Error bounds on the inverse-distance sum at P in P₂⁺

P₂⁺ has a bond of 1.98 Å along z. Ĥ is the Coulomb Hamiltonian of 9 electrons (20 more are frozen) in 8 orbitals: 4σg² 4σu² 5σg² 2πu³ of Hartree–Fock (ROHF) in cc-pVTZ, and the 3 virtual combinations closest to the STO-3G space. Its rounded integrals define a finite-basis problem, not the continuum one. Energies are in mEh, with totals counted from E(ROHF) = −681.148 Eh. The spin-averaged Fock levels are 4σg −1158, 4σu −878, 5σg −667, 2πu −625/−482, 2πg −165/−146 and 5σu 136. Percentages are uncertified weights of vectors in excitations i → a of the ROHF determinant (only the largest are listed).

ψ is the lowest of 294 ²B₃u states (in D₂h), and A is the inverse-distance sum at P, Σ1/r over the active electrons, with r measured from the P nucleus, averaged over the 2 such atoms (in a₀⁻¹). Operators are projected on these states. Enclose ⟨A⟩ in ψ from the means E, a and standard deviations σ, Δ of Ĥ, A in trial states φ: configuration interaction truncated by excitation rank. A sharp floor under the second level may be used. Bounds are rounded outwards. Widths are taken from the printed bounds; other table entries, intermediate steps and diagnostics use unrounded values.

As an exception, ratios quoted in the text come from the printed numbers. Bounds on sin θ are rounded up, and the worst-case cos θ down.

The one-electron matrix of A has the rounded eigenvalues 0.4181, 0.4203, 0.4327, 0.4524, 0.4854, 0.4859, 0.5318, 0.5731. Filling the unrounded ones from either end with 5 up spins and 4 down spins gives A₋ = 3.932 ≤ A ≤ A₊ = 4.605. Shell by shell, ROHF gives 2×0.5165 (4σg) + 2×0.4685 (4σu) + 2×0.4480 (5σg) + 3×0.4188 (2πu) ≈ 4.122. The determinant's Δ² = 2×0.0410² (4σu → 5σu) ≈ 0.0580², and its σ² = 291² is 28% 5σg 2πu → 2πg 5σu, 25% 2πu² → 2πg² and 11% 4σg 2πu → 2πg 5σu. The second ²B₃u level (85% 2πu² → 2πg²), rounded down, is β = 288. A verified Cholesky factorization of Ĥ − β plus a rank-one term proves that only ψ lies below it (this step needs the whole matrix, and is not timed below).

Write ψ = φ cos θ + χ sin θ, with χ ⊥ φ. Any admixture of levels above β adds to the spread of φ's energy, so (Temple, Eckart) tan θ ≤ σ/(β − E), which for CIS is 290.6/(288 + 0.6): at worst, sin θ = 0.7096 and cos θ = 0.7046. If B ⪰ 0 has mean b in φ, Cauchy–Schwarz gives ⟨B⟩ ≥ ⟨ψ|B|φ⟩²/b ≥ (b cos θ − Δ sin θ)²/b for a positive bracket (Weinhold). Here a = 4.1225 and Δ = 0.05805. For B = A − 3.932 the bracket is 0.1905×0.7046 − 0.05805×0.7096 = 0.0930, so ⟨A⟩ ≥ 3.932 + 0.0930²/0.1905 ≈ 3.977. For B = 4.605 − A the bracket is 0.4825×0.7046 − 0.05805×0.7096 = 0.2988, so ⟨A⟩ ≤ 4.605 − 0.2988²/0.4825 ≈ 4.420.

The same steps for each trial state, with the milliseconds taken to find it, give:
φ | dimension | ms | E | σ | a | Δ | sin θ ≤ | lower | upper
ROHF | 1 | <0.1 | 0.0 | 291 | 4.1224 | 0.0580 | 0.711 | 3.977 | 4.421
CIS | 3 | 0.2 | −0.6 | 291 | 4.1225 | 0.0580 | 0.710 | 3.977 | 4.420
CISD | 41 | 0.2 | −74.9 | 97.7 | 4.1321 | 0.0660 | 0.260 | 4.086 | 4.197
CISDT | 119 | 0.7 | −76.5 | 82.5 | 4.1325 | 0.0663 | 0.221 | 4.095 | 4.184
CISDTQ | 232 | 2 | −80.4 | 16.3 | 4.1343 | 0.0683 | 0.0442 | 4.127 | 4.142
CISDTQ5 | 284 | 4 | −80.5 | 5.48 | 4.1343 | 0.0684 | 0.0149 | 4.1322 | 4.1365

The ROHF value, 4.12243, is first excluded by CISDTQ, and CISDTQ5 proves that correlation in this space raises ⟨A⟩ by 0.0097 to 0.0141 a₀⁻¹. The width at CISDTQ5 is 36% of 0.0119, the distance from ROHF's 4.1224 to the uncertified true 4.1343.

Diagonalization (uncertified) gives E₀ = −80.52 and ⟨A⟩ = 4.13432, and locates the slack. For some of the trial states, the table compares the bound on sin θ that an exact E₀ would allow with the true value, and then shows what the error χ is made of and how much it changes ⟨A⟩:
φ | E − E₀ | Eckart's √((E − E₀)/(β − E₀)) | true sin θ | χ | cosine of χ and (A − a)φ | linear term, sin 2θ ⟨χ, Aφ⟩ | ⟨A⟩ − a
CIS | 80 | 0.47 | 0.29 | 95% doubles | 0.069 | 0.0022 | 0.012
CISD | 5.6 | 0.13 | 0.063 | 63% quadruples | 0.17 | 0.0015 | 0.0022
CISDT | 4.1 | 0.11 | 0.053 | 89% quadruples | 0.17 | 0.0012 | 0.0018
CISDTQ | 0.11 | 0.018 | 0.0072 | 87% 5-fold excitations | 0.051 | 5.0×10⁻⁵ | 6.2×10⁻⁵
CISDTQ5 | 0.011 | 0.0056 | 0.0021 | 98% 6-fold excitations | 0.017 | 5.1×10⁻⁶ | 6.4×10⁻⁶

At CISD, the bound on sin θ is 4.1 times the truth: it allows for an error only 369 above E₀, while the root-mean-square excitation is 1550. For CISD, (A − a)φ is 72% singles and χ mainly quadruples, and taking the two as parallel overstates the linear term 5.9-fold.

With CISDTQ5's sin θ ≤ 0.0149, other observables are bounded too:
observable | range | ROHF | a | Δ | lower | upper
number of promoted electrons, the total occupation of the orbitals that ROHF leaves empty | [0, 6] | 0 | 0.166 | 0.564 | 0.149 | 0.184
occupation of 2πg, the number of electrons in that shell | [0, 4] | 0 | 0.133 | 0.481 | 0.119 | 0.149

Varying P–P, with new orbitals, CISDTQ5 gives:
P–P | β − E | σ | sin θ ≤ | range | a | Δ | lower | upper
1.70 Å | 411 | 3.48 | 0.00847 | [4.126, 4.874] | 4.3961 | 0.0603 | 4.3950 | 4.3972
1.98 Å | 369 | 5.48 | 0.0149 | [3.932, 4.605] | 4.1343 | 0.0684 | 4.1322 | 4.1365
2.30 Å | 243 | 8.56 | 0.0353 | [3.766, 4.353] | 3.928 | 0.0738 | 3.922 | 3.934
2.70 Å | 152 | 13.0 | 0.0851 | [3.604, 4.137] | 3.757 | 0.0808 | 3.742 | 3.773
3.20 Å | 104 | 18.1 | 0.172 | [3.453, 3.966] | 3.622 | 0.0882 | 3.588 | 3.661

So ⟨A⟩ falls at each step from 1.70 Å to 3.20 Å.